Adsorbed layer on the two-sublattice honeycomb lattice, with V₁, W, ε_A and ε_B

The infinite two-sublattice honeycomb lattice consists of the integer points (x, y) with x − y ≡ 1 (type A) or 2 (type B) mod 3, with metric R² = x² + xy + y². Each site has an occupation n = 0 or 1, and H = Σ V nᵢnⱼ + Σ W nᵢnⱼnₖ, counting each pair once, with couplings labelled by symmetry class. A particle also costs ε_A on type A and ε_B on type B. The particles model adatoms on the fcc (A) and hcp (B) hollows of a (111) face, ignoring any lower symmetry of the substrate. W acts on every image of the triangle (1,0), (2,0), (0,1) (3/2 per site).

class | R² | example | pairs per site
1 | 1 | (1,0) to (0,1), A–B | 3/2

Bound the least energy per site E₀ at each coverage θ from 0 to 1, for (V₁, W, ε_A, ε_B) = (10, 1, 0, 10), (4, 1, 0, 0) and (4, 1, 2, 0).

With spatial averages θ = ⟨n⟩, P = ⟨nᵢnⱼ⟩ and T = ⟨nᵢnⱼnₖ⟩, the energy per site is E = (3/2)V₁P₁ + (3/2)WT + (1/2)ε_A θ_A + (1/2)ε_B θ_B. An inequality that holds in every state of a small cluster can be averaged over all the cluster's symmetry images. That makes it a linear constraint on these moments in any configuration, periodic or not. Below, a, b, c, … are the values on a cluster's sites, in order, and brackets give the classes of their pairs. Coexisting domains of two structures attain the chord between their points (θ, E). Kanamori's method proves a chord to be E₀ by writing E minus the chord as a sum of nonnegative terms. Overall θ = (θ_A + θ_B)/2.

For (10, 1, 0, 10), E = 5θ_B + 15P₁ + (3/2)T. A search of periodic cells suggests these structures, with moments (θ_A, θ_B, P₁, T):
I: the empty lattice; (0, 0, 0, 0); θ = 0, E = 0
II: particles on type A and vacancies on type B; (1, 0, 0, 0); θ = 1/2, E = 0
III: vacancies only at (2,0), (0,1), with periods (3,0), (0,3) (6-site √3×√3 cell); (1, 1/3, 1/3, 0); θ = 2/3, E = 20/3
IV: vacancies only at (0,1), with periods (3,0), (0,3) (6-site √3×√3 cell); (1, 2/3, 2/3, 1/3); θ = 5/6, E = 83/6
V: the full lattice; (1, 1, 1, 1); θ = 1, E = 43/2

Chord I–II is exact, as E = 5θ_B + 15P₁ + (3/2)T ≥ 0.
On the pair a (1,0), b (0,1) [types AB; in class 1], L₁ = ⟨(1−a)(1−b)⟩ = 1 − θ_A − θ_B + P₁ ≥ 0.
Chord II–III is exact, as E − (40θ − 20) = 15L₁ + 5(1 − θ_A) + (3/2)T ≥ 0.
On the centred triangle a (1,−1), b (1,0), c (2,0), d (0,1) [types BABB; ab, bc, bd in class 1; abc, abd, bcd in T], L₂ = ⟨abcd + b(1−a)(1−c)(1−d)⟩ = θ_A − 3P₁ + 3T ≥ 0.
Chord III–IV is exact, as E − (43θ − 22) = (33/2)L₁ + (1/2)L₂ + (11/2)(1 − θ_A) ≥ 0.
On (1,0), (2,0), (0,1) [types ABB; ab, ac in class 1; abc in T], L₃ = ⟨a(1−b)(1−c)⟩ = θ_A − 2P₁ + T ≥ 0.
Chord IV–V is exact, as E − (46θ − 49/2) = 18L₁ + (3/2)L₃ + (13/2)(1 − θ_A) ≥ 0.

So at chemical potential μ the ground state has θ = 1/2 for 0 < μ < 40, θ = 2/3 for 40 < μ < 43 and θ = 5/6 for 43 < μ < 46. A linear program at fixed θ also bounds E₀, starting from the range that the one-site moments leave each term alone (Fréchet's inequalities). At the θ of II, III and IV these already give E₀ ≥ 0, 20/3 and 83/6, which they attain. The L add nothing there.

For (4, 1, 0, 0), E = 6P₁ + (3/2)T. The candidates are:
I: θ = 0, E = 0
VI: vacancies on type A and particles on type B; (0, 1, 0, 0); θ = 1/2, E = 0
III: θ = 2/3, E = 2
IV: θ = 5/6, E = 9/2
V: θ = 1, E = 15/2

Chord I–VI is exact, as E = 6P₁ + (3/2)T ≥ 0.
Chord VI–III is exact, as E − (12θ − 6) = 6L₁ + (3/2)T ≥ 0.
Chord III–IV is exact, as E − (15θ − 8) = (15/2)L₁ + (1/2)L₂ + (1/2)(1 − θ_A) ≥ 0.
Chord IV–V is exact, as E − (18θ − 21/2) = 9L₁ + (3/2)L₃ + (3/2)(1 − θ_A) ≥ 0.
So θ = 1/2 for 0 < μ < 12, θ = 2/3 for 12 < μ < 15 and θ = 5/6 for 15 < μ < 18.

For (4, 1, 2, 0), E = θ_A + 6P₁ + (3/2)T. The candidates are:
I: θ = 0, E = 0
VI: θ = 1/2, E = 0
IV: θ = 5/6, E = 11/2
V: θ = 1, E = 17/2

Chord I–VI is exact, as E = θ_A + 6P₁ + (3/2)T ≥ 0.
Chord VI–IV is exact, as E − ((33/2)θ − 33/4) = (33/4)L₁ + (1/4)L₂ + (3/4)L₃ ≥ 0.
Chord IV–V is exact, as E − (18θ − 19/2) = 9L₁ + (3/2)L₃ + (1/2)(1 − θ_A) ≥ 0.
So θ = 1/2 for 0 < μ < 33/2 and θ = 5/6 for 33/2 < μ < 18.

The searches whose results were kept took 0.4 s.